Cutting an acyclic C₁₄H₁₆ hydrocarbon into fragments: lower bounds in the Hubbard model

The molecule is C₁₄H₁₆, with the SMILES C=CC(=C)C(=C)C=C(C=C)C(=C)C=C. Its 14 carbons, numbered in that order, have one π orbital each, and the 13 bonds are 1–2–3–4, 5–6, 7–8–9–10, 11–12, 13–14, 3–5, 5–7, 8–11 and 11–13. The Hamiltonian is H = −t Σ hᵢⱼ + U Σ nᵢ↑nᵢ↓, where hᵢⱼ = Σσ (c†ᵢσ cⱼσ + h.c.) hops along a bond. Here t = 1 and U = 8, so energies are in units of t.

We bound E₀, the lowest energy of this finite lattice model with 14 π electrons, using interacting pieces of at most six atoms.

Bounds are rounded outwards (lower ones down, upper ones up, after a tiny safety margin that can shift even round values). Gaps and percentages come from the printed numbers.

From above, the best determinant found, which breaks spin symmetry with |n↑ − n↓| up to 0.97, gives −3.187 and a matrix-product state of bond dimension 200 gives E₀ ≤ −4.341, with a hopping energy of −8.22. For a lower bound, put xᵢ = nᵢ − 1 and qᵢ = xᵢ²/2. Since Σxᵢ = 0, the on-site terms equal 8Σqᵢ. If H is cut into pieces, E₀ is at least the sum of their lowest eigenvalues, each taken over all electron numbers N and spins S (Anderson's bound).

Start with the bonds. Each term is shared equally among those of the 13 pieces that contain it. Like pieces share a row.

piece | how many | N, S | energy ≥
−h₁₂ + 8q₁ + 4q₂ | 3 | 2, 0 | −0.6056
−h₂₃ + 4q₂ + (8/3)q₃ | 5 | 2, 0 | −0.9368
−h₃₄ + (8/3)q₃ + 8q₄ | 3 | 2, 0 | −0.6667
−h₃₅ + (8/3)(q₃ + q₅) | 2 | 2, 0 | −1.0704

So E₀ ≥ −3×0.6056 − 5×0.9368 − 3×0.6667 − 2×1.0704 = −10.6417. The pieces' ground states disagree: ⟨q₃⟩ is 0.050 in {3, 4} but 0.111 in {3, 5} (the trial state has 0.047). Moving a little of a term to the piece where it contributes the higher energy raises the sum.

The next table tunes the shares, then adds a free-electron piece that spans the whole graph (its minimum is −Σ|one-electron levels|), and then lets overlapping pieces trade terms Sᵢ·Sⱼ, xᵢxⱼ and longer hops that cancel in the sum. A piece that lies inside a larger one is dropped.

pieces | how many | atoms in each | equal | tuned | free piece | trades | gap/hopping energy | seconds
bonds | 13 | 2 | −10.642 | −10.211 | −9.803 | −9.803 | 66% | 2.5
stars (an atom and its neighbours) | 8 | 3–4 | −6.002 | −4.753 | −4.753 | −4.708 | 4.5% | 3.6
connected triples | 16 | 3 | −6.866 | −5.652 | −5.652 | −5.571 | 15% | 7.2
connected sets of four | 22 | 4 | −6.645 | −4.746 | −4.746 | −4.615 | 3.3% | 30
bonds with all their neighbours | 7 | 5–6 | −5.707 | −4.501 | −4.501 | −4.462 | 1.5% | 24

For the bonds with all their neighbours, the three steps remove 88%, 0% and 3% of the equal shares' gap.

Here is a whole certificate on the bonds with all their neighbours, with the shares from the column “tuned” rounded. A piece's slack is its mean in the trial state less its bound.

piece | copies | N, S | energy ≥ | slack
−h₁₂ − 0.99h₂₃ − 0.98h₃₄ − 0.52h₃₅ + 8(q₁ + q₂) + 7.88q₃ + 7.8q₄ − 0.07q₅ | 1 | 4, 0 or 6, 0 | −1.213 | 0.010
−0.01(h₂₃ + h₅₇) − 0.02(h₃₄ + h₃₅ + h₅₆) + 0.18q₃ + 0.2q₄ + 0.21q₅ + 0.19q₆ | 1 | 6, 0 | −0.023 | 0.002
−0.46h₃₅ − 0.98h₅₆ − 0.99h₅₇ − 0.43h₇₈ − 0.06q₃ + 7.86q₅ + 7.81q₆ + 6.87q₇ + 0.21q₈ | 1 | 4, 0 or 6, 0 | −0.978 | 0.066
0.03q₇ + 0.04q₈ | 1 | 2, 0 or 2, 1 | −0.001 | 0.004
−0.54h₇₈ − 0.98h₈₉ − 0.4h₈,₁₁ − h₉,₁₀ + 1.06q₇ + 7.33q₈ + 7.99q₉ + 8q₁₀ − 0.06q₁₁ | 1 | 4, 0 or 6, 0 | −1.028 | 0.068
−0.03(h₇₈ + h₁₁,₁₃) − 0.02h₈₉ − 0.07(h₈,₁₁ + h₁₁,₁₂) + 0.04q₇ + 0.5(q₈ + q₁₁) + 0.01q₉ + 0.58q₁₂ | 1 | 6, 0 | −0.073 | 0.007
−0.53h₈,₁₁ − 0.93h₁₁,₁₂ − 0.97h₁₁,₁₃ − h₁₃,₁₄ − 0.08q₈ + 7.56q₁₁ + 7.42q₁₂ + 8(q₁₃ + q₁₄) | 1 | 5, 1/2 | −1.198 | 0.014

So E₀ ≥ −1.213 − 0.023 − 0.978 − 0.001 − 1.028 − 0.073 − 1.198 = −4.514. The slacks add up to 0.171, which is this certificate's gap up to rounding, and 40% of that lies in the piece on {7, 8, 9, 10, 11}. The best entry in the table of all the cuts gives −4.462 ≤ E₀ ≤ −4.341.